A moment hierarchy for spins 1 on a polyhedron of 5 triangles, 3 quadrilaterals and 3 pentagons

All 12 sites have spin s = 1. H = Σ J Sᵢ·Sⱼ over 21 bonds:
J = 1 on the path 1–2–…–12, 1–3, 1–10, 2–11, 4–9, 4–10, 4–11, 5–11, 6–8, 7–12, 10–12
It has 531,441 states and 6 site symmetries. Enclose its ground-state energy E₀.

Bounds are rounded outwards (lower ones down, upper ones up). Gaps and percentages come from the printed bounds.

Luttinger–Tisza. As a matrix, J + diag(μ) ⪰ 0 for μ = 2 on {1,2,3,5…9,12} and 3 on {4,10,11}. Then H + ½Σ μSᵢ² is a sum of squares, and E₀ ≥ −½Σ μ s(s+1) = −½(9×2×2 + 3×3×2) ≥ −27.000. With s² instead, unentangled states have ⟨H⟩ ≥ −13.500.

Or split H into solvable pieces and their symmetry images, and add up the minima. S(A) sums the spins on the sites A:
  0.5 S₄·S(3,5,11) ≥ −0.5×1×(3 + 1) = −2 [6 images]
  0.5 S(1,2,3)² ≥ 0
  0.5 S₅·S(4,6) ≥ −0.5×1×(2 + 1) = −1.5; likewise S₅·S(6,11), S₉·S(4,8), S₉·S(8,10), S₁₂·S(7,10) and S₁₂·S(7,11)
  0.5 S(6,7,8)² ≥ 0
Pairs in several pieces get their full J: 2×0.5 = 1 on 1–10, 4–5, 4–10, 5–6 (and pairs equivalent by symmetry). Subtract the squares' s(s+1) terms, 3×2 = 6. So E₀ ≥ −6×2 − 6×1.5 − 6 = −27.

From above, couple spins of sizes a and b to c (a ⊗ b → c), step by step. In a coupled state Sᵢ acts as gᵢS(A) (projection theorem), with g = 1 at first. Joining A to B adds the energy K times the product S(A)·S(B), where K = Σ J gᵢgⱼ over the bonds between them:
  Align S(2,4,12) to 3: g = 1/3.
  Align S(3,10) to 2: g = 1/2.
  Align S(7,9) to 2: g = 1/2.
  S(7,9) with S₈, 2 ⊗ 1 → 1: product (2 − 6 − 2)/2 = −3, K = 2×1×(1/2) = 1, energy −3; g scales by (6 − 3)/2 = 3/2 and −1/2.
  S₅ with S₆, 1 ⊗ 1 → 0: product (0 − 2 − 2)/2 = −2, K = 1, energy −2.
  S(7,8,9) with S₁₁, 1 ⊗ 1 → 2: product (6 − 2 − 2)/2 = 1, K = 0, energy 0; g scales by 1/2 and 1/2.
  S(2,4,12) with S(7,8,9,11), 3 ⊗ 2 → 1: product (2 − 12 − 6)/2 = −8, K = 3×1×(1/3)×(1/2) + 2×1×(1/3)×(3/8) = 0.75, energy −6; g scales by (12 − 8)/2 = 2 and −1.
  S₁ with S(2,4,7,8,9,11,12), 1 ⊗ 1 → 2: product (6 − 2 − 2)/2 = 1, K = 1×(2/3) = 2/3, energy 2/3; g scales by 1/2 and 1/2.
  S(1,2,4,7,8,9,11,12) with S(3,10), 2 ⊗ 2 → 0: product (0 − 6 − 6)/2 = −6, K = 2×1×(1/2)×(1/2) + 4×1×(1/3)×(1/2) + 1×(−3/16)×(1/2) + 1×(−1/4)×(1/2) = 91/96, energy −5.6875.
So E₀ ≤ −3 − 2 − 6 + 2/3 − 5.6875 = −769/48, with S = 0.

Matrix-product states of spin 0 keeping 10, 30, 100 and 141 multiplets (1 s) certify E₀ ≤ −18.366, −18.505, −18.508 and −18.508. From below, minimize ⟨H⟩ over moments that obey ⟨O†O⟩ ≥ 0 for O in a growing span of operators, and two commutator conditions that any ground state meets. Quadratics are Sᵢ·Sⱼ, Sᵢ×Sⱼ and the symmetric traceless tensors SᵢᵃSⱼᵇ (also with i = j). Gaps are relative to the best trial energy, −18.508:
  the identity and the 12 spins, which is Luttinger–Tisza with the best μ (16 moments, <0.1 s): E₀ ≥ −27.000, gap 46%
  + quadratics on the 21 bonds (168 moments, <0.1 s): E₀ ≥ −19.649, gap 6.2%
  + quadratics on 51 pairs within distance 2 (398 moments, 0.3 s): E₀ ≥ −19.376, gap 4.7%
  + quadratics on all 66 pairs (426 moments, 0.6 s): E₀ ≥ −19.308, gap 4.3%
  + ⟨[H, Sᵢ·Sⱼ×Sₖ]⟩ = 0 (426 moments, 0.4 s): E₀ ≥ −19.284, gap 4.2%
  + ⟨[O†, [H, O]]⟩ ≥ 0 (426 moments, 1 s): E₀ ≥ −19.129, gap 3.4%
  + Sᵢ(Sⱼ·Sₖ) and Sᵢ·Sⱼ×Sₖ on connected sites (2209 moments, 8 s): E₀ ≥ −18.681, gap 0.93%
So −1.5568 ≤ E₀/12 ≤ −1.5423. Entanglement gains at least −13.5 + 18.508 = 5.008, and the enclosure's width, 0.173, is 3.5% of that.

The quadratics gain 7.692 in reaching −19.308. That bound falls to −19.786 (6% of the gain lost) without Sᵢ·Sⱼ, falls to −22.681 (44% of the gain lost) without Sᵢ×Sⱼ and falls to −19.368 (under 1% of the gain lost) without the tensors.

Uncertified mean ⟨Sᵢ·Sⱼ⟩ in the last relaxation (trial state in brackets), for 33 of the 66 pairs:
  distance 1: −0.744 (−0.732) on 3 pairs like 1–2, −1.403 (−1.405) on 3 pairs like 1–10, −0.640 (−0.620) on 6 pairs like 4–5, −0.587 (−0.593) on 3 pairs like 4–10, −1.553 (−1.554) on 3 pairs like 5–6, −0.660 (−0.645) on 3 pairs like 6–7
  distance 2: 0.483 (0.482) on 6 pairs like 1–4
  distance 3: −0.806 (−0.821) on 3 pairs like 1–5
  distance 4: 0.670 (0.689) on 3 pairs like 1–6
The pieces' gap of 46% arises as the trial state's unrounded correlations give 0.5 S₄·S(3,5,11) ≈ −1.31 against −2, 0.5 S(1,2,3)² ≈ 0.80 against 0, 0.5 S₅·S(4,6) ≈ −1.09 against −1.5 and 0.5 S(6,7,8)² ≈ 1.1 against 0.

With ⟨H⟩ at most the trial energy, quadratics and commutators certify that in any ground state ⟨Sᵢ·Sⱼ⟩, averaged over the 3 pairs like 4–10, is in [−0.742, −0.197], out of [−2, 1]. Likewise S(S+1) ≤ 3.4, so the total spin is at most 1.